Frustrated O(3) quantum rotors on the face-centred cubic lattice

Each site of the infinite face-centred cubic lattice has a unit vector n with 3 components, whose squared angular momentum L² has levels l(l + 1). A site has 12 neighbours.
H = ½ Σ L_i² + 3 Σ_⟨ij⟩ n_i·n_j.
Bound the ground-state energy per site, e.

Bounds are rounded outwards (lower ones down, upper ones up). Gaps come from the printed bounds.

Write the coupling as −18n·γn, where the matrix γ has −1/12 on bonds. Since (Σ n)² ≥ 0 on each tetrahedron, −1 ≤ γ ≤ 1/3, and dropping L² gives e ≥ −6. Next give each bond the share |γ_ij| of its ends' kinetic energy. Its ground state is rotation invariant, and there it is |γ_ij| times the pendulum L² − 36 cos θ, with cos θ = −n_i·n_j, which is tridiagonal on the zonal harmonics C_l, since cos θ C_l = ((l + 1)C_(l+1) + l C_(l−1))/(2l + 1). Its off-diagonal entries are negative, so putting any positive numbers in place of the C_l bounds it by the least ratio of a row's value to its C_l. Successive ratios C_l/C_(l−1) = 0.778, 0.609, 0.48, 0.384, 0.318, 0.328, 1, 1, … give at least −28.05. The shares add up to ½ per site, so e ≥ −14.025.

Completing a square gives L_i² ≥ div F_i − F_i² for any tangent field F_i. For a matrix B = b(γ), let F_i be the part of (Bn)_i tangent to the sphere, and s = n_i·(Bn)_i. Then L_i² ≥ 2(B_ii − s) + s² − (Bn)_i², and s² − 2s ≥ −1. What is left of H is a quadratic form in unit vectors, which its extreme eigenvalue bounds, so
e ≥ tr b − 1/2 − ½ max(b² + 36γ),
with the trace taken per site and the maximum over −1 ≤ γ ≤ 1/3. Closed walks give tr γ² = 12/12² = 1/12, tr γ³ = −48/12³ = −1/36, tr γ⁴ = 540/12⁴, tr γ⁵ = −4320/12⁵ and tr γ⁶ = 42240/12⁶, while tr γ = 0.
b = 2.32 − 4.65γ has tr b = 2.32 and b² + 36γ = 5.3824 + 14.424γ + 21.6225γ² ≤ 12.593, so e ≥ −4.477.
b = 3.29 − 6.62γ − 5.41γ² has tr b ≈ 2.83917 and b² + 36γ = 10.8241 − 7.5596γ + 8.2266γ² + 71.6284γ³ + 29.2681γ⁴ ≤ 12.233, so e ≥ −3.778.
b = 3.44 − 6γ − 7.72γ² − 5.21γ³ has tr b ≈ 2.94139 and b² + 36γ = 11.8336 − 5.28γ − 17.1136γ² + 56.7952γ³ + 122.1184γ⁴ + 80.4424γ⁵ + 27.1441γ⁶ ≤ 12.152, so e ≥ −3.635.
The spherical model's b = √(12 − 36γ) has tr b ≥ 3.1047 by Gauss quadrature, so e ≥ −3.396.

From above, independent rotors with |ψ|² = exp(κ cos θ), about axes that sum to zero on each tetrahedron, have ⟨cos θ⟩ = m(κ) = coth κ − 1/κ and energy ¼κm − 6m². At κ = 6.4, m = 0.8438 and e ≤ −2.921.

The table collects the lower bounds, by the degree of b. Gaps to −2.921 are relative to the best trial state's |e|, 2.921.
method | e ≥ | gap | seconds
single bonds | −14.025 | 380% | –
degree 1 | −4.477 | 53% | 0.003
degree 2 | −3.778 | 29% | 0.005
degree 3 | −3.635 | 24% | 0.009
degree 5 | −3.489 | 19% | 0.03
degree 8 | −3.427 | 17% | 0.1
square root | −3.396 | 16% | 0.06
So −3.396 ≤ e ≤ −2.921. Second-order perturbation theory gives −(6 × 9)/6 ≈ −9.000, below the proved floor.

With N components, the coupling scaled as N(N − 1), and the better lower bound's gap relative to the size of the upper bound:
N | factor | e ≥ (bonds) | e ≥ (square root) | e ≤ | state | gap
2 | 1/3 | −4.809 | −1.229 | −1.059 | product | 16%
5 | 10/3 | −45.78 | −10.67 | −9.13 | product | 17%
9 | 12 | −162.72 | −36.98 | −31.58 | product | 17%
16 | 40 | −538.86 | −120.86 | −103.05 | product | 17%
32 | 496/3 | −2217.60 | −493.34 | −420.16 | product | 17%